Rydberg blockade on a trivalent cage of 6 quadrilaterals and 8 hexagons, at detuning Δ = 0.5

Among 24 atoms, the blockaded pairs are the path 1–2–…–24, 1–14, 1–20, 2–11, 3–6, 4–21, 5–8, 7–10, 9–22, 12–23, 13–16, 15–18, 17–24, 19–24. No such pair may be doubly excited. In units of half the Rabi frequency, H = −Σ σˣᵢ − Δk on the allowed configurations, where k counts excited atoms and Δ = 0.5. Bound the lowest energy E₀.

Bounds, including those on Hψ/ψ, ⟨k⟩ and the cliques' levels, are rounded outwards (lower ones down, upper ones up). Widths come from the printed bounds.

Keeping the blockade only inside the cliques {1,20}, {2,3}, {4,21}, {5,8}, {6,7}, {9,22}, {10,11}, {12,23}, {13,14}, {15,16}, {17,18}, {19,24} enlarges the space, which can only lower the energy. Each clique is then a superatom whose drive grows as √size, with lowest level −(0.5 + √(0.25 + 4×2))/2 > −1.687, so E₀ ≥ −12×1.687 = −20.244.

Off-diagonal elements are ≤ 0, so E₀ ≥ min Hψ/ψ for any ψ > 0 (Barta). The N(k) configurations with k excitations leave at most F(k) atoms free to be excited. Take ψ = 0.84ᵏ. Then Hψ/ψ (last column) is lowest for an excited set that leaves the most free:
k | N | such a set | its free atoms | F | −k/0.84 − 0.5k − 0.84F ≥
0 | 1 | {} | {1…24} | 24 | −20.16
1 | 24 | {1} | {3…13,15…19,21,22,23,24} | 20 | −18.5
2 | 240 | {3,5} | {1,7,9…24} | 18 | −18.51
3 | 1304 | {3,5,7} | {1,9,11…24} | 16 | −18.52
4 | 4218 | {1,15,17,19} | {3…13,21,22,23} | 14 | −18.53
5 | 8400 | {1,13,15,17,19} | {3…11,21,22,23} | 12 | −18.54
6 | 10,356 | {1,3,5,7,9,21} | {11,12,13,15…19,23,24} | 10 | −18.55
7 | 7832 | {1,3,5,7,9,11,21} | {13,15…19,23,24} | 8 | −18.56
8 | 3598 | {1,3,5,7,9,11,13,21} | {15,17,18,19,23,24} | 6 | −18.57
9 | 1024 | {1,3,5,7,9,11,13,15,21} | {17,19,23,24} | 4 | −18.58
10 | 192 | {1,3,5,7,9,11,13,15,17,19} | {21,23} | 2 | −18.59
11 | 24 | {1,3,5,7,9,11,13,15,17,19,21} | {23} | 1 | −19.44
12 | 2 | {1,3,5,7,9,11,13,15,17,19,21,23} | {} | 0 | −20.29
So this ψ gives E₀ ≥ −20.29. From above, ψ = 0.75ᵏ weights the rows by N×0.5625ᵏ ≈ 1, 13.5, 75.9, 232, 422, 473, 328, 140, 36.1, 5.77, 0.609, 0.0428, 0.00201. The unrounded weights give ⟨k⟩ ≥ 4.750, so E₀ ≤ −(0.5 + 2/0.75)⟨k⟩ ≤ −15.04.

Now let ψ be any function of k. Barta gives E₀ ≥ −18.56 if every ratio r(k) = ψ(k+1)/ψ(k) has F(k)r(k) ≤ 18.56 − 0.5k − k/r(k−1). Rounding each down:
  r(0) = 18.56/24 → 0.773
  r(1) = (18.56 − 0.5 − 1/0.773)/20 → 0.838
  r(2) = (18.56 − 1 − 2/0.838)/18 → 0.842
  r(3) = (18.56 − 1.5 − 3/0.842)/16 → 0.843
  r(4) = (18.56 − 2 − 4/0.843)/14 → 0.843
  r(5) = (18.56 − 2.5 − 5/0.843)/12 → 0.844
  r(6) = (18.56 − 3 − 6/0.844)/10 → 0.845
  r(7) = (18.56 − 3.5 − 7/0.845)/8 → 0.846
  r(8) = (18.56 − 4 − 8/0.846)/6 → 0.85
  r(9) = (18.56 − 4.5 − 9/0.85)/4 → 0.867
  r(10) = (18.56 − 5 − 10/0.867)/2 → 1.012
  r(11) = (18.56 − 5.5 − 11/1.012)/1 → 2.19
and finally 18.56 − 6 − 12/2.19 ≈ 7.1 ≥ 0. This is a tridiagonal eigenproblem with squared off-diagonals (k+1)F(k) = 24, 40, 54, 64, 70, 72, 70, 64, 54, 40, 22, 12. Rayleigh's upper bound replaces F(k) by its mean (k+1)N(k+1)/N(k), giving 24, 2²×240/24 ≈ 40.0, 3²×1304/240 ≈ 48.9, 4²×4218/1304 ≈ 51.8, 5²×8400/4218 ≈ 49.8, 6²×10356/8400 ≈ 44.4, 7²×7832/10356 ≈ 37.1, 8²×3598/7832 ≈ 29.4, 9²×1024/3598 ≈ 23.1, 10²×192/1024 ≈ 18.8, 11²×24/192 ≈ 15.1, 12²×2/24 ≈ 12.0.

Barta's and Rayleigh's bounds, each optimized separately, with parameters counted after symmetry and widths relative to the 9.698 that driving provably gains below −6:
  ψ(k), from the two tridiagonal eigenvalues (12 parameters, 0.4 s): [−18.5507, −15.0977], 36%
  a factor per excited atom (3 parameters, 0.1 s): [−20.2337, −15.0484], 53%
  × a function of k (14 parameters, 0.4 s): [−18.5416, −15.1023], 35%
  × a factor per free atom (17 parameters, 0.5 s): [−16.4650, −15.4796], 10%
  × second-neighbour pair factors (25 parameters, 0.8 s): [−16.2140, −15.5036], 7.3%
  eigenvector (all 37,215 configurations, 0.2 s): [−15.6981, −15.6980]

Eigenvectors also give E₀ ≥ −14.2484 at Δ = 0.25 and −17.4746 at 0.75. By concavity in Δ, the ground state's ⟨k⟩ lies between 4(15.698 − 14.2484) = 5.7984 and 4(17.4746 − 15.698) = 7.1064.